Borromean windows of AAABB and its parts, in Gaussian wells

Particles move in the three-dimensional continuum at zero total momentum, with H = Σkᵢpᵢ² + gΣxᵢⱼ v(rᵢⱼ), p = −i∇ and v(r) = −exp(−r²). Here k = ħ²/2m is 1/10 for A and 1 for B, and x is 0.18 for AA, 1 for AB and 1.8 for BB. Like particles are bosons. For AAA, AAB, ABB, AAAB, AABB and AAABB, numbered as written, bound the critical g above which H has negative spectrum. Which can be bound while none of their parts is?

Bounds are rounded outwards (lower ones down, upper ones up), which can only narrow a proved window. The table's ratios come from the printed bounds, and are also rounded outwards.

Counting nodes at zero energy shows that p² + gv first binds at g₀ ∈ [2.684, 2.6841]. So a pair binds at g₀(kᵢ + kⱼ)/x, which is in [2.982, 2.983] for AA, [2.952, 2.953] for AB and [2.982, 2.983] for BB.
If the kinetic energy T is at least Σaᵢⱼpᵢⱼ², with each pᵢⱼ conjugate to rᵢⱼ, then H ≥ 0 for g ≤ g₀ min(a/x). The naive shares (kᵢ + kⱼ)/(number of bodies − 1) drop each pair's overall motion, and Hall and Post's (kᵢ + kⱼ)(mᵢ + mⱼ)/Σm do not. Better still, take a simplex with squared edges Dᵢⱼ, put (Dⱼₗ − Dᵢₗ)/2Dᵢⱼ of each spectator's pₗ into pᵢⱼ, match T whenever pᵢ = −pⱼ and the rest vanish, and tune D until a is nearly proportional to x. Shares and their equations are exact rationals, used unrounded, and decimals of a/x are rounded down. In the other direction, a trial state has negative energy above g = ⟨T⟩/⟨−Σxv⟩.

AAA. For AA, the naive a/x = 5/9 gives 1.491, and Hall and Post's 20/27 gives 1.988. A Gaussian with ⟨r²⟩ ≈ 3.00 has ⟨T⟩ ≤ 0.3001 and ⟨Σxv⟩ ≤ −0.1039, so its energy is negative from g = 2.889.

AAB. For AA and AB, the naive a/x = (5/9, 11/20) gives 1.476, and Hall and Post's (1.058, 0.5761) gives 1.546. Edges D₁₂ = 11 and D₁₃ = 23 give p₁₂ = (p₁ − p₂)/2 and p₁₃ = (p₁ − p₃)/2 + (6/23)p₂. Matching needs
a₁₂ + 0.1144 a₁₃ ≈ 0.2
(1/4) a₁₂ + 1.5789 a₁₃ ≈ 1.1
so T ≈ 0.1225 p₁₂² + 0.6773 (p₁₃² + p₂₃²). Now a/x ≥ (0.6807, 0.6772), and nothing binds up to 1.817. A Gaussian with ⟨r²⟩ ≈ (1.79, 3.28) has ⟨T⟩ ≤ 1.087 and ⟨Σxv⟩ ≤ −0.4072, so its energy is negative from g = 2.670.

ABB. For AB and BB, the naive a/x = (11/20, 5/9) gives 1.476, and Hall and Post's (1.008, 5/27) gives only 0.497. Edges D₁₂ = 17 and D₂₃ = 24 give p₁₂ = (p₁ − p₂)/2 + (7/34)p₃ and p₂₃ = (p₂ − p₃)/2. Matching needs
(314/289) a₁₂ + (1/4) a₂₃ = 11/10
(288/289) a₁₂ + a₂₃ = 2
so T = (867/1210) (p₁₂² + p₁₃²) + (778/605) p₂₃². Now a/x ≥ (0.7165, 0.7144), and nothing binds up to 1.917. A Gaussian with ⟨r²⟩ ≈ (2.67, 3.62) has ⟨T⟩ ≤ 2.010 and ⟨Σxv⟩ ≤ −0.7173, so its energy is negative from g = 2.803.

AAAB. For AA and AB, the naive a/x = (10/27, 11/30) gives 0.984, and Hall and Post's (0.7168, 0.3903) gives 1.047. Edges D₁₂ = 23 and D₁₄ = 45 give p₁₂ = (p₁ − p₂)/2 and p₁₄ = (p₁ − p₄)/2 + (11/45)(p₂ + p₃). Matching needs
(3/2) a₁₂ + 0.1306 a₁₄ ≈ 0.2
(1/2) a₁₂ + 2.1084 a₁₄ ≈ 1.1
so T ≈ 0.08976 (p₁₂² + p₁₃² + p₂₃²) + 0.5004 (p₁₄² + p₂₄² + p₃₄²). Now a/x ≥ (0.4986, 0.5004), and nothing binds up to 1.338. A Gaussian with ⟨r²⟩ ≈ (1.98, 3.44) has ⟨T⟩ ≤ 1.291 and ⟨Σxv⟩ ≤ −0.6544, so its energy is negative from g = 1.973.

AABB. For AA, AB and BB, the naive a/x = (10/27, 11/30, 10/27) gives 0.984, and Hall and Post's (1.010, 11/20, 0.1010) gives only 0.271. Edges D₁₂ = 17, D₁₃ = 37 and D₃₄ = 54 give p₁₂ = (p₁ − p₂)/2, p₁₃ = (p₁ − p₃)/2 + (10/37)p₂ + (17/74)p₄ and p₃₄ = (p₃ − p₄)/2. Matching needs
a₁₂ + 0.2111 a₁₃ ≈ 0.2
(1/4) a₁₂ + 1.6680 a₁₃ + (1/4) a₃₄ ≈ 1.1
2.1300 a₁₃ + a₃₄ ≈ 2
so T ≈ 0.09276 p₁₂² + 0.5080 (p₁₃² + p₁₄² + p₂₃² + p₂₄²) + 0.9180 p₃₄². Now a/x ≥ (0.5153, 0.5079, 0.5099), and nothing binds up to 1.363. A Gaussian with ⟨r²⟩ ≈ (1.50, 2.91, 4.08) has ⟨T⟩ ≤ 2.222 and ⟨Σxv⟩ ≤ −1.109, so its energy is negative from g = 2.004.

AAABB. For AA, AB and BB, the naive a/x = (5/18, 11/40, 5/18) gives 0.738, and Hall and Post's (25/36, 0.3781, 0.06944) gives only 0.186. Edges D₁₂ = 27, D₁₄ = 56 and D₄₅ = 82 give p₁₂ = (p₁ − p₂)/2, p₁₄ = (p₁ − p₄)/2 + (29/112)(p₂ + p₃) + (13/56)p₅ and p₄₅ = (p₄ − p₅)/2. Matching needs
(3/2) a₁₂ + 0.2325 a₁₄ ≈ 0.2
(1/2) a₁₂ + 2.2251 a₁₄ + (1/4) a₄₅ ≈ 1.1
3.2162 a₁₄ + a₄₅ ≈ 2
so T ≈ 0.07182 (p₁₂² + p₁₃² + p₂₃²) + 0.3969 (p₁₄² + p₁₅² + p₂₄² + p₂₅² + p₃₄² + p₃₅²) + 0.7233 p₄₅². Now a/x ≥ (0.3989, 0.3969, 0.4018), and nothing binds up to 1.065. A Gaussian with ⟨r²⟩ ≈ (1.67, 3.08, 4.34) has ⟨T⟩ ≤ 2.410 and ⟨Σxv⟩ ≤ −1.533, so its energy is negative from g = 1.573.

Sums of correlated Gaussians (their number and time in brackets) give upper bounds. The last column is the critical g relative to the g at which one of the cluster's pairs first binds, so it is at most 1.
cluster | critical g ≥ | ≤, small basis | ≤, large basis | ratio
AAA | 1.988 | 2.370 (8, 0.2 s) | 2.368 (32, 1.7 s) | [0.666, 0.795]
AAB | 1.817 | 2.176 (8, 0.1 s) | 2.168 (32, 0.7 s) | [0.615, 0.735]
ABB | 1.917 | 2.305 (8, 0.1 s) | 2.296 (32, 0.7 s) | [0.649, 0.778]
AAAB | 1.338 | 1.695 (6, 0.2 s) | 1.690 (28, 3.2 s) | [0.453, 0.573]
AABB | 1.363 | 1.727 (10, 0.3 s) | 1.723 (48, 6.2 s) | [0.461, 0.584]
AAABB | 1.065 | 1.389 (6, 0.7 s) | 1.383 (28, 16 s) | [0.360, 0.469]
AAA is bound with no bound part for 2.368 < g ≤ 2.982. AAB is bound with no bound part for 2.168 < g ≤ 2.952. ABB is bound with no bound part for 2.296 < g ≤ 2.952. AAAB is bound with no bound part for 1.690 < g ≤ 1.817. AABB is bound with no bound part for 1.723 < g ≤ 1.817. AAABB has negative spectrum before any pair does, but AAAB is only excluded up to 1.338, so which of them binds first is undecided.